Density-matrix conditions for a nine-site piece of the triangular lattice in the Hubbard model

The sites, with one orbital each, lie on a triangular grid:

   1   2       3   4
 5   6   7   8   9

The 13 nearest-neighbour bonds are 1–2, 3–4, 5–6–7–8–9, 1–5, 1–6, 2–6, 2–7, 3–8, 3–9 and 4–9. The Hamiltonian is H = −Σ tᵢⱼhᵢⱼ + U Σ nᵢ↑nᵢ↓, where hᵢⱼ = Σσ (c†ᵢσ cⱼσ + h.c.) hops along a bond. The hopping tᵢⱼ is 0.5 on 3–4 and 4–9, and 1 on the other bonds, with U = 8.

We bound E₀, the lowest energy of this finite lattice model with seven electrons and any spin, by minimizing ⟨H⟩ under conditions that every two-electron density matrix obeys. The dual solutions are verified in interval arithmetic.

Bounds are rounded outwards (lower ones down, upper ones up). Gaps, gains and their percentages come from the printed numbers.

The one-electron levels are −3.010, −2.221, −0.752, 0, 0.434, 1, 1.077, 1.551 and 1.921, so seven free electrons leave an open shell, with one in the orbital at 0. The best determinant found gives E₀ ≤ −5.391 and a Lanczos vector of spin 1/2 over 10,584 determinants gives E₀ ≤ −7.257, a correlation energy of 1.866.

Averaged over spin rotations and the symmetry (3↔9), the one- and two-electron density matrices have 1218 distinct entries, which fix ⟨H⟩ and are tied by ⟨Σnᵢ⟩ = 7 and ⟨c†c(Σnᵢ − 7)⟩ = 0. Condition D asks for ⟨A†A⟩ ≥ 0 for every combination A of products cc, which gives blocks of 45 singlet and 36 triplet pairs. Alone, it lets all 21 electron pairs take the ground state of two electrons with the one-body terms divided by 6. That energy is at least −0.8825 for a singlet and −0.8718 for a triplet, so E₀ ≥ 21×(−0.8825) = −18.5325. This puts 5.25 electrons in one orbital.

Q does the same for c†c†, and G for c†c less a constant, with 81 charge and 81 spin operators. T1 and T2 ask for ⟨A†A + AA†⟩ ≥ 0 with A made of ccc or of c†cc, in which three-electron terms cancel. Here their terms lie on at most two sites or on one of the 16 connected triples. Symmetry splits the blocks further.

conditions | largest block | seconds | E₀ ≥ | gap/correlation energy
DQ | 37 | 1.1 | −9.970 | 145%
DG | 65 | 1.7 | −8.186 | 50%
DQG | 65 | 1.8 | −8.026 | 41%
DQG + T1 | 83 | 2.3 | −7.769 | 27%
DQG + T2 terms within a bond | 71 | 2.0 | −7.921 | 36%
DQG + T2 terms on any two sites | 179 | 3.3 | −7.726 | 25%
DQG + T1 + T2 | 257 | 7.1 | −7.503 | 13%
DQG at Sᶻ = ½, without the spin average | 129 | 23 | −7.941 | 37%

The optima found violate the missing conditions by these lowest eigenvalues, for A with a unit vector of coefficients over distinct products of spin orbitals.

optimum | Q (singlet, triplet) | G (charge, spin) | T1 (spin ½, 3/2) | T2 (spin ½, 3/2)
D | −2.4, −2.4 | −7.0, −13 | −2.0, −1.4 | −8.0, −8.0
DQ | imposed | −0.32, −0.50 | −0.12, −0.057 | −0.46, −0.49
DG | −0.054, ≥ 0 | imposed | −0.054, −0.023 | −0.068, −0.044
DQG | imposed | imposed | −0.039, −0.016 | −0.064, −0.048
DQG + T1 | imposed | imposed | imposed | −0.053, −0.045

A most violated T2 operator at the DQG optimum has 5%, 73% and 22% of its weight on one, two and three sites. Of the 0.523 that T1 and T2 gain together, T1 alone brings 49% and T2 within bonds 20%. Taking one block out of DQG lowers its unrounded bound by 2.161 for D's singlets, 0.547 for G's spin block, 0.161 for Q's singlets, 0.056 for G's charge block and 0.010 for D's triplets, and by under 0.001 for Q's triplets. Some of the uncertified optimal moments compare with the symmetry-averaged trial state's as follows.

moment | DQ | DQG | all five | trial state
⟨n₁⟩ | 0.758 | 0.758 | 0.768 | 0.790
⟨n₂⟩ | 0.772 | 0.775 | 0.774 | 0.791
⟨n₃⟩ | 0.732 | 0.734 | 0.728 | 0.711
⟨n₄⟩ | 0.856 | 0.922 | 0.944 | 0.973
⟨n₅⟩ | 0.817 | 0.823 | 0.838 | 0.853
⟨n₁↑n₁↓⟩ | 0.005 | 0.017 | 0.024 | 0.029
⟨n₂↑n₂↓⟩ | 0.005 | 0.017 | 0.023 | 0.029
⟨n₃↑n₃↓⟩ | 0.005 | 0.016 | 0.022 | 0.024
⟨n₄↑n₄↓⟩ | 0.002 | 0.004 | 0.005 | 0.005
⟨n₅↑n₅↓⟩ | 0.006 | 0.014 | 0.021 | 0.025
⟨h₁₂⟩ | 0.468 | 0.562 | 0.506 | 0.374
⟨h₁₅⟩ | 1.107 | 0.858 | 0.853 | 0.911
⟨h₁₆⟩ | 0.976 | 0.870 | 0.881 | 0.913
⟨h₂₆⟩ | 0.911 | 0.817 | 0.841 | 0.885
⟨h₂₇⟩ | 1.020 | 0.823 | 0.832 | 0.903
⟨S₁·S₂⟩ | −0.080 | −0.124 | −0.091 | −0.061
⟨S₁·S₅⟩ | −0.592 | −0.276 | −0.302 | −0.385
⟨S₁·S₆⟩ | −0.394 | −0.184 | −0.172 | −0.176
⟨S₂·S₆⟩ | −0.366 | −0.174 | −0.170 | −0.174
natural occupation 3 | 1.766 | 1.415 | 1.441 | 1.492
natural occupation 4 | 0.761 | 0.903 | 0.900 | 0.996
natural occupation 5 | 0.240 | 0.439 | 0.477 | 0.459

As U varies, the first three rungs give these lower bounds.

U | best determinant | trial spin | E₀ ≤ | DQ | DG | DQG | last gap/correlation energy
−4 | −18.115 | 1/2 | −19.277 | −85.393 | −20.549 | −20.466 | 102%
1 | −10.698 | 1/2 | −10.804 | −11.133 | −10.852 | −10.845 | 39%
2 | −9.497 | 1/2 | −9.890 | −10.713 | −10.041 | −10.015 | 32%
4 | −7.555 | 1/2 | −8.611 | −10.295 | −9.038 | −8.961 | 33%
8 | −5.391 | 1/2 | −7.257 | −9.970 | −8.186 | −8.026 | 41%
16 | −4.104 | 1/2 | −6.208 | −9.757 | −7.661 | −7.393 | 56%